Is there a gap in a qubit chain with the moves 001 ↔ 100 and 011 ↔ 110?

Each site of an infinite chain has the states |0⟩, |1⟩, and H = Σhᵢ, where hᵢ acts on 3 consecutive sites as P₁ + P₂ + (1/2)P₃, with orthogonal projectors on
P₁: 2|001⟩ − |100⟩
P₂: |011⟩ − 2|110⟩
P₃: |101⟩
Bound Δ, the infimum of the positive spectrum over all finite defects and domain walls between zero-energy states.

All bounds are rounded outwards (lower ones down, upper ones up). The percentage width comes from the printed bounds, as does the percentage after “at least”, which is rounded down.

The moves conserve the count N(1). Up to period 3, the repeating patterns on which no term acts are 0 and 1.

Upper bounds. H maps a finite defect in such patterns only to other shapes and positions of it, and any positive level among these is at least Δ (z is the Bloch phase per step, tried at ±1). A search of hundreds of defects for low levels gave these examples:
- …111 0 111… only hops, in steps of 2. On it 10H = 15 − 4z − 4z⁻¹. At z = 1 this is 7/10.
- …000 1 000… only hops, in steps of 2. On it 5H = 5 − 2z − 2z⁻¹. At z = 1 this is 1/5.

On 4 sites, h₁+h₂ splits the strings on which it acts into connected classes:
0001 0100 (and 1 more with this spectrum): [[4,−2], [−2,1]]/5, eigenvalues 0, 1
0011 0110 1001 1100: [[5,−2,−2,0], [−2,5,0,−2], [−2,0,5,−2], [0,−2,−2,5]]/5, eigenvalues 1/5, 1 (×2), 9/5
0101 (and 1 more with this spectrum): 1/2
0111 1101: [[2,−4], [−4,13]]/10, characteristic polynomial 10x² − 15x + 1, eigenvalues (15 − √185)/20, (15 + √185)/20
1011 1110: [[7,−4], [−4,8]]/10, characteristic polynomial 10x² − 15x + 4, eigenvalues (15 − √65)/20, (15 + √65)/20

On 5 sites, h₁+h₂+h₃ has these classes:
00001 00100 10000: [[4,−2,0], [−2,5,−2], [0,−2,1]]/5, eigenvalues 0, 3/5, 7/5
00010 01000: [[4,−2], [−2,1]]/5, eigenvalues 0, 1
00011 00110 01001 01100 10010 11000: [[5,−2,−2,0,0,0], [−2,9,0,−2,−2,0], [−2,0,5,−2,0,0], [0,−2,−2,6,0,−2], [0,−2,0,0,5,−2], [0,0,0,−2,−2,5]]/5, characteristic polynomial (5x − 3)(x − 1)(5x − 7)(25x³ − 100x² + 105x − 18), eigenvalues 0.212, 3/5, 1, 7/5, …
00101 10001 10100 (and 1 more with this spectrum): [[13,−4,0], [−4,10,−4], [0,−4,7]]/10, characteristic polynomial (x − 1)(100x² − 200x + 59), eigenvalues (10 − √41)/10, 1, (10 + √41)/10
00111 01101 10011 10110 11001 11100: [[10,−4,−4,0,0,0], [−4,15,0,0,−4,0], [−4,0,12,−4,−4,0], [0,0,−4,15,0,−4], [0,−4,−4,0,18,−4], [0,0,0,−4,−4,10]]/10, characteristic polynomial (2x − 3)(1250x⁵ − 8125x⁴ + 19425x³ − 21025x² + 10085x − 1658), eigenvalues 0.339, 0.750, 1.21, 3/2, …
01010: 1/2
01111 11011 11110: [[2,−4,0], [−4,15,−4], [0,−4,8]]/10, characteristic polynomial 50x³ − 125x² + 67x − 4, eigenvalues 0.0681, 0.664, 1.77
10101: 1
10111 11101: [[7,−4], [−4,13]]/10, eigenvalues 1/2, 3/2

A short certificate, checked exactly, is M = 0.05{h₁,h₂} + 0.7{h₂,h₃} + 0.25{h₃,h₄} + 0.48{h₁,h₃} + 0.52{h₂,h₄} + {h₁,h₄} + ΣᵢΣ_P aᵢ(P) g(P) Pᵢ ≥ 0, where h = Σg(P) P:
projector | g | a₁, a₂, a₃, a₄ | g − Σa
P₁ | 1 | 0.15, 0.25, 0.25, 0.22 | 0.13
P₂ | 1 | 0.09, 0.45, 0.24, 0.09 | 0.13
P₃ | 1/2 | 0.1, 0.3, 0, −0.03 | 0.13
The anticommutators have total weight 1 at each distance up to 3, as in H², and farther terms commute and have products ≥ 0. So the translates of M add up to at most H² − 0.13H, and Δ ≥ 0.13.

Lower bounds. Let εₘ be the least nonzero level of m consecutive terms with open ends. Terms more than 2 apart commute, so their products are ≥ 0, and ‖h‖ ≤ 1. Squaring the block and adding its translates, as Knabe did, then gives Δ ≥ (mεₘ − 2²)/(m − 2), which no length below makes positive. More flexibly, a semidefinite program makes Σᵢⱼhᵢhⱼ/(m − |i − j|) − γΣhᵢ/m + Y⊗1 − 1⊗Y ≥ 0 on the block, where Y acts on the excited states of m − 1 terms, within each class of strings that they connect. Over all translates Y cancels and only distant products are missing, so H² ≥ γH and Δ ≥ γ.
m | largest matrix | εₘ ≥ | in the class of | unknowns in Y | γ | seconds
3 | 6 | 0.0681 | 01111 | 20 | 0.1979 | 0.04
4 | 9 | 0.0762 | 011111 | 69 | 0.199999 | 0.05
5 | 18 | 0.0760 | 0111111 | – | not run | 0.01
6 | 36 | 0.0768 | 01111111 | – | not run | 0.02
7 | 60 | 0.0768 | 011111111 | – | not run | 0.03
8 | 100 | 0.0769 | 0111111111 | – | not run | 0.05
9 | 200 | 0.0769 | 01111111111 | – | not run | 0.1

What mattered at m = 4. Each version of that inequality is limited by a worst block state (uncertified), whose products at distance 0, 1, … add up to about the best γ, in units of its energy. With Y = 0 it has 42, 49, 6, 3% of its energy on successive terms, whereas Y forces equal shares.
version | % of its energy in the leading parts of h | products by distance | γ
Y = 0 | P₃: 52, P₂: 48 | 0.741, −0.693, −0.251, ≈0 | none
no products beyond distance 2 | P₁: 100 | 1.000, ≈0, −0.800 | 0.199999
full | P₁: 100 | 1.000, ≈0, −0.800, ≈0 | 0.199999

So 0.199999 ≤ Δ ≤ 1/5, a width of under 0.001% of the upper bound. The level ε₉ ≤ 0.0770, with 35, 56, 3, 5, <1, 1, ≈0, <1, ≈0% of its energy on successive terms, lies at least 61% below Δ: the ends put it inside the bulk gap.